Li₂⁵⁺ at a bond length of 4, lowest δg state: a lower bound from the local energy, built term by term

An electron moves around two fixed nuclei on the z axis: A, of charge 3, at z = −2, and B, of charge 3, at z = 2. Its distances are a from A and b from B. E is the lowest level with angular momentum 2 about the z axis. In atomic units, without the constant Coulomb energy between A and B,
  H = −∇²/2 + V, with V = −3/a − 3/b.
A large variational calculation gives E ≈ −1.228406 (computed), and the continuum for this symmetry starts at 0. The task is to prove a lower bound without a basis set.

Use the prolate spheroidal coordinates λ = (a + b)/4 and μ = (a − b)/4, and let p = λ² − μ², so that λ ≥ 1, −1 ≤ μ ≤ 1 and V = −3λ/p. The lowest state is unique and has no nodes beyond those that its symmetry forces, so it is χ times a function of λ and μ that is even in μ, where χ = (x + iy)². As ∇²χ = 0, ∇²(χf) = χΔf, where Δf = ∇²f + 2∇χ·∇f/χ. Then
  |∇λ|² = (λ² − 1)/(4p), |∇μ|² = (1 − μ²)/(4p), ∇λ·∇μ = 0, Δλ = 3λ/(2p), Δμ = −3μ/(2p).

The local energy of φ = χ exp(−S) is
  W = Hφ/φ = V + ΔS/2 − |∇S|²/2.
For any state ψ of this form, integration by parts gives ⟨ψ|H − W|ψ⟩ = ∫|∇ψ − ψ∇φ/φ|²/2 ≥ 0, so E ≥ inf W (Barta's inequality). Here S must be finite inside the region. It may have cusps, but no kink across a surface, which would add a delta function to W. W is concave in the coefficients of S, so optimizing them is a convex problem with one constraint for each configuration, and only a few constraints are active. Adding a multiple of f to S changes W at the rate Δf/2 − ∇S·∇f. It can raise the best bound by at most its coefficient times the sum of these rates, weighted by the active constraints' Lagrange multipliers. Limits are for ε → 0⁺. Where W diverges, the constraint is that its leading coefficient is not negative, and the rates are those of that coefficient. The rates use the printed coefficients. Multipliers and optimized values are only computed. The multipliers add up to 1, apart from those where W diverges, and negligible ones are left out. “Proved” means that W ≥ the bound, with its denominators cleared, was verified rigorously for all configurations by Bernstein subdivision. Proved bounds are rounded down, and the gaps and their percentages come from the bounds and E as printed.

Start with S = αλ, for which
  W = −α²(λ² − 1)/(8p) + 3(α − 4)λ/(4p).
With α = 4, E ≥ −2 is proved, which leaves a gap of 0.77 to the computed E.
At the optimum, the active constraints are:
  (1) λ = 3, μ = 1 (on the axis, 4.0 from B): W = −α²/8 + 9α/32 − 9/8, multiplier 1
  (2) λ = 1 + ε, μ = 1 (at B): εW → 3α/8 − 3/2, multiplier 1.9

Each new term comes from a scan of simple ones, with constants sized from the variational wave function. Every candidate in turn is added, with all the coefficients roughly optimized, and one is picked by how much of the gap it closes, with a penalty for a long Δf. The other candidates shown are sampled afterwards, favouring those that gain, but leaving out any that beat it or nearly tie. Pairs of the candidates shown are tried too, though some may be skipped. A pair is kept only if it looks clearly better than those tried that include the term picked and have no tiny coefficient. The search also tries dropping a term that it added earlier, or changing any constant in it. These tries are reported only when they are adopted.

Round 1. About 40 candidates are tried for a term βf, including these:
  f = μ²/(0.5 + μ²), Δf = (1 − 13μ² − 6μ⁴)/((1 + 2μ²)³(λ² − μ²)).
  f = ln(4 − μ²), Δf = (2(7μ² − 1)/(4 − μ²) + 4(μ⁴ − μ²)/(4 − μ²)²)/(4p).
  f = μ², Δf = (1 − 7μ²)/(2p).
  f = ln(0.5 + μ²), Δf = (2(1 − 7μ²)/(0.5 + μ²) + 4(μ⁴ − μ²)/(0.5 + μ²)²)/(4p).
One more from the sample is left out, because its weighted sum of rates is unreliable.
With all the coefficients optimized again:
  f | rates at (1), (2) | weighted sum | best β | bound
  μ²/(0.5 + μ²) | −0.042, −0.17 | −0.37 | −1.8 | −1.511
  ln(4 − μ²) | 0.063, 0.25 | 0.54 | 3.3 | −1.254
  μ² | −0.19, −0.75 | −1.6 | −0.82 | −1.247
  ln(0.5 + μ²) | −0.13, −0.5 | −1.1 | −0.89 | −1.328
Keep μ², so that S = αλ + βμ².
With β = −0.8 and α = 2.8, E ≥ −1.2471 is proved, which leaves a gap of 0.019.
At the optimum, the active constraint is:
  (1) λ = 1.67, μ = 0.47 (2.4 from B): multiplier 1

Round 2. About 35 candidates are tried for a term γf, including these:
  f = ln(0.5 + λ), Δf = (6λ/(0.5 + λ) − (λ² − 1)/(0.5 + λ)²)/(4p).
  f = 1/(2 + μ) + 1/(2 − μ), Δf = (6μ/(2 + μ)² + 2(1 − μ²)/(2 + μ)³ − 6μ/(2 − μ)² + 2(1 − μ²)/(2 − μ)³)/(4p).
  f = ln(10 + λ² − μ²), Δf = (4(λ² − μ² − λ⁴ + μ⁴)/(10 + λ² − μ²)² − 2(2 − 7λ² − 7μ²)/(10 + λ² − μ²))/(4p).
  f = 1/(1.3 + μ) + 1/(1.3 − μ), Δf = (6μ/(1.3 + μ)² + 2(1 − μ²)/(1.3 + μ)³ − 6μ/(1.3 − μ)² + 2(1 − μ²)/(1.3 − μ)³)/(4p).
With all the coefficients optimized again:
  f | rate at (1) | best γ | bound
  ln(0.5 + λ) | −0.018 | −0.70 | −1.2341
  1/(2 + μ) + 1/(2 − μ) | 0.0051 | 0.70 | −1.2436
  ln(10 + λ² − μ²) | 0.0075 | 1.6 | −1.2350
  1/(1.3 + μ) + 1/(1.3 − μ) | 0.055 | 0.029 | −1.2453
Keep ln(0.5 + λ), so that S = αλ + βμ² + γ ln(0.5 + λ).
With γ = −0.7, β = −0.8 and α = 3.113, E ≥ −1.2343 is proved, which leaves a gap of 0.0059.
At the optimum, the active constraints are:
  (1) λ = 1.8, μ = 0.47 (2.7 from B): multiplier 0.93
  (2) λ = 1, μ = 0.47 (between A and B, 1.1 from B): multiplier 0.07
Constraint (2) lies on λ = 1, where
  W = β/4 − β²μ²/2 + (3α + 2γ − 12)/(4(1 − μ²)) − 3βμ²/(2(1 − μ²)).

Round 3. About 25 candidates are tried for a term δf, including these:
  f = ln(4 − μ²).
  f = λ², Δf = (7λ² − 1)/(2p). It makes ε²W → −δ²/2 at λ = 1/ε + 1, μ = 0, so δ = 0.
  f = ln(1 + λ² − μ²), Δf = (4(λ² − μ² − λ⁴ + μ⁴)/(1 + λ² − μ²)² − 2(2 − 7λ² − 7μ²)/(1 + λ² − μ²))/(4p).
  f = ln(0.5 + μ²).
  f = 1/(2 + μ) + 1/(2 − μ).
  f = μ⁴, Δf = 3(μ² − 3μ⁴)/p.
  f = μ²/(0.5 + μ²).
With all the coefficients optimized again:
  f | rates at (1), (2) | weighted sum | best δ | bound
  ln(4 − μ²) | −0.0021, −0.0081 | −0.0025 | −1.6 | −1.2304
  ln(1 + λ² − μ²) | −0.0962, 1.05 | −0.016 | −0.048 | −1.2336
  ln(0.5 + μ²) | −0.054, −0.21 | −0.065 | −0.072 | −1.2300
  1/(2 + μ) + 1/(2 − μ) | 0.0043, 0.017 | 0.0052 | 0.68 | −1.2308
  μ⁴ | 0.057, 0.22 | 0.068 | 0.066 | −1.2296
  μ²/(0.5 + μ²) | −0.076, −0.29 | −0.091 | −0.045 | −1.2307
Keep μ⁴, so that S = αλ + βμ² + γ ln(0.5 + λ) + δμ⁴.
With δ = 0.066, γ = −0.7, β = −0.815 and α = 3.1023, E ≥ −1.2297 is proved, which leaves a gap of 0.0013.
At the optimum, the active constraints are:
  (1) λ = 1.81, μ = 0.4 (2.8 from B): multiplier 0.88
  (2) λ = 1, μ = 0.4 (between A and B, 1.2 from B): multiplier 0.08
  (3) λ = 1.8, μ = 1 (on the axis, 1.6 from B): multiplier 0.04
Constraint (3) lies on μ = 1, where
  W = 3γλ/(4(0.5 + λ)(λ² − 1)) − γ/(8(0.5 + λ)²) − 3(β + 2δ)/(2(λ² − 1)) + 3(α − 4)λ/(4(λ² − 1)) − (α + γ/(0.5 + λ))²/8.

Round 4. About 20 candidates are tried for a term ηf, including these:
  f = 1/λ², Δf = −3(1/λ⁴ + 1/λ²)/(2p).
  f = ln(λ² + μ²), Δf = (2 + 5λ² + 5μ²)/(2(λ² + μ²)²).
  f = 1/(1.3 + μ) + 1/(1.3 − μ).
  f = μ²/λ, Δf = (1/λ − μ²/λ³ − 9μ²/λ)/(2p).
  f = ln(0.5 + μ²).
With all the coefficients optimized again:
  f | rates at (1), (2), (3) | weighted sum | best η | bound
  1/λ² | 0.077, −1.8, 0.10 | −0.072 | −0.0077 | −1.22929
  ln(λ² + μ²) | −0.122, 1.56, −0.271 | 0.0066 | no gain (meaning under about 1% of what is left to gain)
  1/(1.3 + μ) + 1/(1.3 − μ) | 0.059, 0.22, −3.7 | −0.078 | −0.020 | −1.22896
  μ²/λ | 0.022, −0.052, −0.30 | 0.0032 | no gain
  ln(0.5 + μ²) | −0.012, −0.045, −0.45 | −0.032 | −0.024 | −1.22898
Keep 1/(1.3 + μ) + 1/(1.3 − μ), so that S = αλ + βμ² + γ ln(0.5 + λ) + δμ⁴ + η(1/(1.3 + μ) + 1/(1.3 − μ)).
With η = −0.02, δ = 0.093, γ = −0.704, β = −0.7981 and α = 3.1034, E ≥ −1.22897 is proved, which leaves a gap of 0.00056.
At the optimum, the active constraints are:
  (1) λ = 1.81, μ = 0.32 (3.0 from B): multiplier 0.765
  (2) λ = 1.8, μ = 0.78 (2.0 from B): multiplier 0.16
  (3) λ = 1, μ = 0.32 (between A and B, 1.4 from B): multiplier 0.07
  (4) λ = 1, μ = 0.78 (between A and B, 0.44 from B): multiplier 0.005

Round 5. About 17 candidates are tried for a term ζf, including these:
  f = μ²/(2 + λ), Δf = (2(1 − 7μ²)/(2 + λ) − 6λμ²/(2 + λ)² + 2μ²(λ² − 1)/(2 + λ)³)/(4p).
  f = 1/λ, Δf = −(1/λ³ + 2/λ)/(2p).
  f = μ²/(0.5 + μ²).
  f = λμ², Δf = (λ − 4λμ²)/(2p).
With all the coefficients optimized again:
  f | rates at (1), (2), (3), (4) | weighted sum | best ζ | bound
  μ²/(2 + λ) | 0.0128, −0.0583, 0.0441, −0.675 | 0.00018 | no gain
  1/λ | 0.053, 0.062, −0.84, −1.9 | −0.018 | −0.025 | −1.22860
  μ²/(0.5 + μ²) | −0.0036, −0.13, −0.013, −0.89 | −0.029 | −0.0053 | −1.22885
  λμ² | 0.075, −0.49, 0.25, −0.47 | −0.0059 | no gain
Keep 1/λ, so that S = αλ + βμ² + γ ln(0.5 + λ) + δμ⁴ + η(1/(1.3 + μ) + 1/(1.3 − μ)) + ζ/λ.
With ζ = −0.025, η = −0.02, δ = 0.093, γ = −0.772, β = −0.7979 and α = 3.12547, E ≥ −1.228605 is proved, which leaves a gap of 0.00020.
At the optimum, the active constraints are:
  (1) λ = 2.07, μ = 0.32 (3.5 from B): multiplier 0.6
  (2) λ = 1.36, μ = 0.32 (2.1 from B): multiplier 0.31
  (3) λ = 1.36, μ = 0.78 (1.2 from B): multiplier 0.09

Round 6. About 14 candidates are tried for a term κf, including these:
  f = ln(1 + λ² − μ²).
  f = λμ².
  f = ln(λ² + μ²).
  f = μ²/(0.5 + μ²).
  f = ln(0.2 + μ²), Δf = (2(1 − 7μ²)/(0.2 + μ²) + 4(μ⁴ − μ²)/(0.2 + μ²)²)/(4p).
With all the coefficients optimized again:
  f | rates at (1), (2), (3) | weighted sum | best κ | bound
  ln(1 + λ² − μ²) | −0.179, 0.201, 0.593 | 0.0083 | no gain
  λμ² | 0.053, 0.14, −0.49 | 0.031 | no gain
  ln(λ² + μ²) | −0.21, 0.33, 0.13 | −0.012 | no gain
  μ²/(0.5 + μ²) | −0.0027, −0.0065, −0.28 | −0.029 | −0.0052 | −1.228480
  ln(0.2 + μ²) | −0.0061, −0.015, −0.79 | −0.079 | −0.0017 | −1.228499
Keep μ²/(0.5 + μ²), so that S = αλ + βμ² + γ ln(0.5 + λ) + δμ⁴ + η(1/(1.3 + μ) + 1/(1.3 − μ)) + ζ/λ + κμ²/(0.5 + μ²).
With κ = −0.005, ζ = −0.025, η = −0.011, δ = 0.0785, γ = −0.772, β = −0.7964 and α = 3.12522, E ≥ −1.228483 is proved, which leaves a gap of 0.000077.

In all, S = 3.12522λ − 0.7964μ² − 0.772 ln(0.5 + λ) + 0.0785μ⁴ − 0.011(1/(1.3 + μ) + 1/(1.3 − μ)) − 0.025/λ − 0.005μ²/(0.5 + μ²)
gives E ≥ −1.228483. The gap is 0.010% of the first one, and 0.0063% of the binding energy. Optimized, all the terms give −1.228480, and leaving out one that was added earlier would give:
  without μ²: −1.253
  without ln(0.5 + λ): −1.2333
  without μ⁴: −1.22969
  without 1/(1.3 + μ) + 1/(1.3 − μ): −1.22869
  without 1/λ: −1.22885